Delsarte–Yudin bounds for 53 particles on the sphere S³ with the double-Gaussian potential exp(−1.5r²) − 0.25 exp(−0.375r²)

N = 53 classical particles lie on the unit sphere in ℝ⁴, and r is the chord between two. The energy E sums exp(−1.5r²) − 0.25 exp(−0.375r²) over all 1378 pairs, and E₀ is its minimum. Particles may coincide.

Bounds are rounded outwards (lower ones down, upper ones up). Gaps and the slack on the trial come from the printed bounds, and shares of the slack are rounded so that they add up.

Write exp(−1.5r²) − 0.25 exp(−0.375r²) as f(t), with t = x·y = 1 − r²/2. The zonal polynomials of S³ are P₁ = t, P₂ = (4t² − 1)/3, P₃ = 2t³ − t, P₄ = (16t⁴ − 12t² + 1)/5, P₅ = (16t⁵ − 16t³ + 3t)/3, … By the addition theorem, each structure factor S_k = 1 + (2/53) Σ_pairs P_k(t) is a sum of squares. For h = Σ c_k P_k,
E = 1404.5 c₀ − 26.5 h(1) + Σ_pairs (f − h) + 26.5 Σ_(k≥1) c_k S_k,
so E₀ ≥ 1404.5 c₀ − 26.5 h(1) if h ≤ f and c₁, c₂, … ≥ 0. Numerically f = 0.00463 + 0.205 P₁ + 0.261 P₂ + 0.169 P₃ + 0.0752 P₄ + 0.0259 P₅ + 0.00727 P₆ + 0.00173 P₇ + 0.000356 P₈ + … No coefficient with 1 ≤ k ≤ 20 is below −10⁻⁵.

Linear programs find h, and interval arithmetic proves h ≤ f. The dual optimum (uncertified) gives a particle w partners at each contact point t, and its first negative S_k shows the least degree worth trying next.
degree | t (w) with w ≥ 0.01 | f(t) | lower bound | next S_k ≤ −0.002 (k ≤ 20) | seconds
1 | −0.019 (52) | −0.069 | −95.7 | S₂ = −16 | 0.08
2 | −1 (10.2), 0.221 (41.8) | −0.053, −0.043 | −61.9 | S₃ = −18 | 0.1
3 | −0.516 (25.4), 0.454 (26.6) | −0.07, 0.028 | −26.8 | S₄ = −8.6 | 0.06
4 | −1 (3.6), −0.304 (28.2), 0.548 (20.3) | −0.053, −0.074, 0.08 | −17.42 | S₅ = −8.6 | 0.09
5 | −0.724 (12.2), −0.056 (25.1), 0.627 (14.7) | −0.063, −0.071, 0.138 | −13.968 | S₆ = −4.5 | 0.1
7 | −0.843 (5.6), −0.417 (16), 0.149 (19.3), 0.676 (11.1) | −0.059, −0.072, −0.054, 0.182 | −13.3616 | S₁₁ = −3.0 | 0.08
11 | −0.866 (4.4), −0.523 (10.8), −0.219 (9.1), 0.183 (16.9), 0.679 (10.8) | −0.058, −0.069, −0.074, −0.049, 0.185 | −13.3573 | S₁₂ = −0.78 | 0.09
15 | −0.873 (4), −0.578 (7.2), −0.355 (9.6), 0.041 (10.8), 0.253 (9.8), 0.682 (10.6) | −0.058, −0.068, −0.073, −0.065, −0.036, 0.188 | −13.3556 | S₁₈ = −0.24 | 0.1
20 | −0.874 (4), …, −0.229 (1.6), 0.052 (10.8), 0.257 (9.3), 0.682 (10.6) | −0.058, …, −0.074, −0.065, −0.036, 0.188 | −13.3556 | – | 0.1

The best of 246 descents has, numerically, 28 kinds of site, with t from −0.943 to 0.766. Its S_k start 9×10⁻¹⁰, 3×10⁻⁷, 6.8×10⁻⁶, 0.00025, 0.00044, 0.0073, 0.043, 2.9. Its verified energy gives −13.3556 ≤ E₀ ≤ −13.3414. Random positions average 6.37, so the correlation energy (the amount that the upper bound saves) is 19.71. Relative to the correlation energy, the gap is 418% at degree 1, 246% at 2, 68% at 3, 21% at 4, 3.2% at 5, 0.10% at 7, 0.081% at 11, 0.072% at 15 and 0.072% at 20.

A short certificate is exactly
h = 0.00454 + 0.20502 P₁ + 0.26036 P₂ + 0.16797 P₃ + 0.07429 P₄ + 0.02499 P₅ + 0.00645 P₆ + 0.00118 P₇ + 0.00006 P₁₁,
with h ≤ f proved on 17 subintervals. It has h(1) = 0.74486 against f(1) = 0.75, so E₀ ≥ −13.3624. Its slack on the trial is 0.0210. From unrounded values, the S_k supply 23.4% of that, including S₄ (2.3%), S₆ (6.0%), S₇ (6.4%) and S₁₁ (7.2%). The table shares out the rest, assigning the trial's pairs to the nearest local minimum of f − h.
t | P₁, P₂, P₃, P₄, P₅, P₆, P₇, P₁₁ | f | h | pairs | share of slack
−0.865 | −0.865, 0.664, −0.429, 0.196, 0.004, −0.146, 0.218, −0.004 | −0.058010 | −0.058016 | 257 | 22.4%
−0.187 | −0.187, −0.287, 0.174, 0.12, −0.153, −0.037, 0.127, 0.066 | −0.074228 | −0.074233 | 405 | 11.9%
0.181 | 0.181, −0.29, −0.169, 0.125, 0.15, −0.042, −0.126, −0.069 | −0.049570 | −0.049572 | 400 | 11.2%
0.679 | 0.679, 0.281, −0.053, −0.226, −0.221, −0.095, 0.052, −0.051 | 0.185236 | 0.185236 | 316 | 31.1%

The same h gives E₀ ≥ 0.00227N² − 0.37243N for every N.
N | lower | upper
51 | −13.0897 | −13.0671
52 | −13.2283 | −13.2076
53 | −13.3624 | −13.3414
54 | −13.4919 | −13.4750
55 | −13.6169 | −13.6006